A quantum dot of 24 unit cubes in three layers

Layer 1:
· · · · · ·
· · · · · ·
· · · · · A
B C D · · ·

Layer 2:
· · E · · ·
· F G H I ·
· J K L M N
O P Q · R ·

Layer 3:
· · · · · ·
· S T U V ·
· · W · · ·
· · X · · ·

Layers are stacked along z, with x to the right and y up the page. Bound the lowest eigenvalue λ of the continuum −∇² in the union of A to X, with ψ = 0 on its surface. How much does λ rise when one cube is removed?

Bounds, including those on each rise, are rounded outwards (lower ones down, upper ones up). Gaps and rises come from the printed bounds.

Enlarging the dot lowers λ, so the enclosing 6×4×3 box gives λ ≥ π²(1/36 + 1/16 + 1/9) ≥ 1.987. The ball of the same volume 24, with a radius just under 1.7895, lies lower too (Faber–Krahn), so λ ≥ π²/1.7895² ≥ 3.082. Along a wall-to-wall chord of length ℓ, the kinetic energy is at least π²/ℓ² per unit probability. Summed over the axis-parallel chords through a point, 1/ℓ² is 1/16 + 1/9 + 1/9 = 41/144 in Q; 1/25 + 1/16 + 1/4 = 141/400 in K; 1/16 + 1/16 + 1/4 = 3/8 in G; 1/16 + 1/9 + 1/4 = 61/144 in F, I and T; 1/9 + 1/9 + 1/4 = 17/36 in P; 1/16 + 1/4 + 1/4 = 9/16 in H; and no less in A, B, C, D, E, J, L, M, N, O, R, S, U, V, W and X. So λ ≥ 41π²/144 ≥ 2.810.

A plane section, which costs at least its own lowest level (certified separately), can replace two of the chords. Each cube then pays for its section and for the chord normal to it.

normal | sections and their lower bounds | a cheapest cube | λ ≥
x | DEGKQTWX 3.41; CFJPS 8.98; IMRV 9.35; HLU 9.58; AN, BO 12.33 | K: 3.41 + π²/25 | 3.80
y | FGHISTUV 3.08; BCDOPQX 3.47; AJKLMNW 8.03; E, R 19.73 | G: 3.08 + π²/16 | 3.69
z | EFGHIJKLMNOPQR 2.35; STUVWX 7.94; BCD 10.96; A 19.73 | Q: 2.35 + π²/9 | 3.44

The inscribed 4×2×1 box FGHIJKLM gives λ ≤ 21π²/16 ≤ 12.96. A better trial state mixes the normalized ground states of four boxes, each extended by zero: u₁ on FGHIJKLM (4×2×1, level 12.96), u₂ on FGHISTUV (4×1×2, level 12.96), u₃ on FGJKPQ (2×3×1, level 13.44) and u₄ on GKQTWX (1×3×2, level 13.44). Where they overlap, (∫uᵢuⱼ, ∫∇uᵢ·∇uⱼ) is (0.360, 2.00) for u₁u₂; (0.486, 5.64) for u₁u₃; (0.281, 1.18) for u₁u₄; (0.129, 0.540) for u₂u₃; (0.207, 0.868) for u₂u₄; (0.360, 2.18) for u₃u₄. These are rounded to the safe side, and ψ = 5u₁ + 5u₂ + 2u₃ + 5u₄ has ∫ψ² ≥ 140.9 and ∫|∇ψ|² ≤ 1407.36, so λ ≤ 9.989.

Hersch's method gives each shared face its own number p, and adds p∫ψ² over that face to the energy on one side and −p∫ψ² on the other, which changes nothing in total. Each cube then separates into intervals with these Robin coefficients at their ends (∞ at walls), and λ is at least the lowest cube's level. The table gives each interval's two coefficients and its ground state, with rounded constants and coordinates measured within the cube, and adds up the exact levels, each rounded down.

cube | x ends: ground state | y | z | level ≥
A | (∞, ∞): sin(πx) | (∞, ∞): sin(πy) | (∞, −3.5): sinh(3.49z) | 9.86 + 9.86 − 12.21 = 7.51
B | (∞, −1.9): sinh(1.80x) | (∞, ∞): sin(πy) | (∞, −0.7): sin(0.921z) | −3.24 + 9.86 + 0.84 = 7.46
C | (1.9, −0.1): sin(0.990x + 0.48) | (∞, ∞): sin(πy) | (∞, −1.9): sinh(1.80z) | 0.97 + 9.86 − 3.24 = 7.59
D | (0.1, ∞): sin(1.63(1−x)) | (∞, ∞): sin(πy) | (∞, −2.3): sinh(2.25z) | 2.66 + 9.86 − 5.06 = 7.46
E | (∞, ∞): sin(πx) | (−3.5, ∞): sinh(3.49(1−y)) | (∞, ∞): sin(πz) | 9.86 − 12.21 + 9.86 = 7.51
F | (∞, −1.2): sinh(0.790x) | (0.8, ∞): sin(1.96(1−y)) | (∞, 1.1): sin(2.06z) | −0.63 + 3.83 + 4.24 = 7.44
G | (1.2, 1): cos(1.36x − 0.72) | (0.2, 3.5): sin(1.35(1−y) + 0.37) | (∞, 0.7): sin(1.92z) | 1.84 + 1.82 + 3.68 = 7.34
H | (−1, 1.5): sinh(0.929(1−x) + 0.72) | (0.9, ∞): sin(1.99(1−y)) | (∞, 1.1): sin(2.06z) | −0.87 + 3.97 + 4.24 = 7.34
I | (−1.5, ∞): sinh(1.29(1−x)) | (1.2, ∞): sin(2.09(1−y)) | (∞, 1.4): sin(2.15z) | −1.66 + 4.37 + 4.61 = 7.32
J | (∞, −1.3): sinh(0.978x) | (−0.3, −0.8): cosh(1.14y − 0.27) | (∞, ∞): sin(πz) | −0.96 − 1.30 + 9.86 = 7.60
K | (1.3, 1.6): cos(1.52x − 0.71) | (0.9, −0.2): cos(0.648y − 0.95) | (∞, 1.4): sin(2.15z) | 2.30 + 0.41 + 4.61 = 7.32
L | (−1.6, 1.2): cosh(1.62(1−x) + 0.95) | (∞, −0.9): sin(0.542y) | (∞, ∞): sin(πz) | −2.63 + 0.29 + 9.86 = 7.52
M | (−1.2, 2.9): sinh(1.08(1−x) + 0.39) | (3.5, −1.2): sinh(1.05y + 0.31) | (∞, ∞): sin(πz) | −1.17 − 1.11 + 9.86 = 7.58
N | (−2.9, ∞): sinh(2.88(1−x)) | (∞, ∞): sin(πy) | (3.5, ∞): sin(2.52(1−z)) | −8.31 + 9.86 + 6.34 = 7.89
O | (∞, −2.5): sinh(2.46x) | (∞, ∞): sin(πy) | (0.7, ∞): sin(1.92(1−z)) | −6.08 + 9.86 + 3.68 = 7.46
P | (2.5, −1): sinh(0.822x + 0.34) | (∞, 0.3): sin(1.74y) | (1.9, ∞): sin(2.27(1−z)) | −0.68 + 3.03 + 5.14 = 7.49
Q | (1, ∞): sin(2.03(1−x)) | (∞, −0.9): sin(0.542y) | (2.3, 1.7): cos(1.71z − 0.93) | 4.11 + 0.29 + 2.93 = 7.33
R | (∞, ∞): sin(πx) | (∞, −3.5): sinh(3.49y) | (∞, ∞): sin(πz) | 9.86 − 12.21 + 9.86 = 7.51
S | (∞, −1.6): sinh(1.43x) | (∞, ∞): sin(πy) | (−1.1, ∞): sinh(0.553(1−z)) | −2.04 + 9.86 − 0.31 = 7.51
T | (1.6, 1.4): cos(1.54x − 0.80) | (1, ∞): sin(2.03(1−y)) | (−0.7, ∞): sin(0.921(1−z)) | 2.37 + 4.11 + 0.84 = 7.32
U | (−1.4, 1.3): cosh(1.41(1−x) + 1.6) | (∞, ∞): sin(πy) | (−1.1, ∞): sinh(0.553(1−z)) | −1.98 + 9.86 − 0.31 = 7.57
V | (−1.3, ∞): sinh(0.978(1−x)) | (∞, ∞): sin(πy) | (−1.4, ∞): sinh(1.14(1−z)) | −0.96 + 9.86 − 1.31 = 7.59
W | (∞, ∞): sin(πx) | (1, −1): exp(y) | (−1.4, ∞): sinh(1.14(1−z)) | 9.86 − 1.00 − 1.31 = 7.55
X | (∞, ∞): sin(πx) | (∞, −1): y | (−1.7, ∞): sinh(1.55(1−z)) | 9.86 − 2.42 = 7.44

Hence λ ≥ 7.32, set by I, K and T, which beats the planes' 3.80. Subdividing tightens this. Each row below uses the optimal p on its grid for the lower bound, and Rayleigh–Ritz with piecewise triquadratic functions for the upper one. Graded parts grow as 1:3:5 from both ends.

parts per side | numbers p | functions | lower | upper | gap/upper | time
1 | 34 | 69 | 7.40 | 8.62 | 14% | 20 ms
2 equal | 424 | 987 | 7.60 | 8.41 | 9.6% | 90 ms
4 equal | 4000 | 9975 | 7.90 | 8.31 | 4.9% | 1.0 s
4 graded | 4000 | 9975 | 8.02 | 8.28 | 3.1% | 1.1 s
6 graded | 14184 | 36179 | 8.12 | 8.27 | 1.8% | 11 s

Removing a cube can only raise λ. The same method encloses the new level, here for seven of the cubes, favouring the well-occupied ones, beside the (uncertified) probability that each held before. Rises are measured from [8.12, 8.27].

removed | probability | lower | upper | rise
F | 5.2% | 8.87 | 9.18 | 7.2% to 14%
G, which cuts off E | 28% | 10.08 | 10.39 | 21% to 28%
H | 7.6% | 8.95 | 9.26 | 8.2% to 15%
K | 22% | 10.66 | 10.96 | 28% to 35%
L | 3.2% | 8.76 | 9.04 | 5.9% to 12%
T | 13% | 9.60 | 9.91 | 16% to 23%
U | 2.6% | 8.58 | 8.86 | 3.7% to 9.2%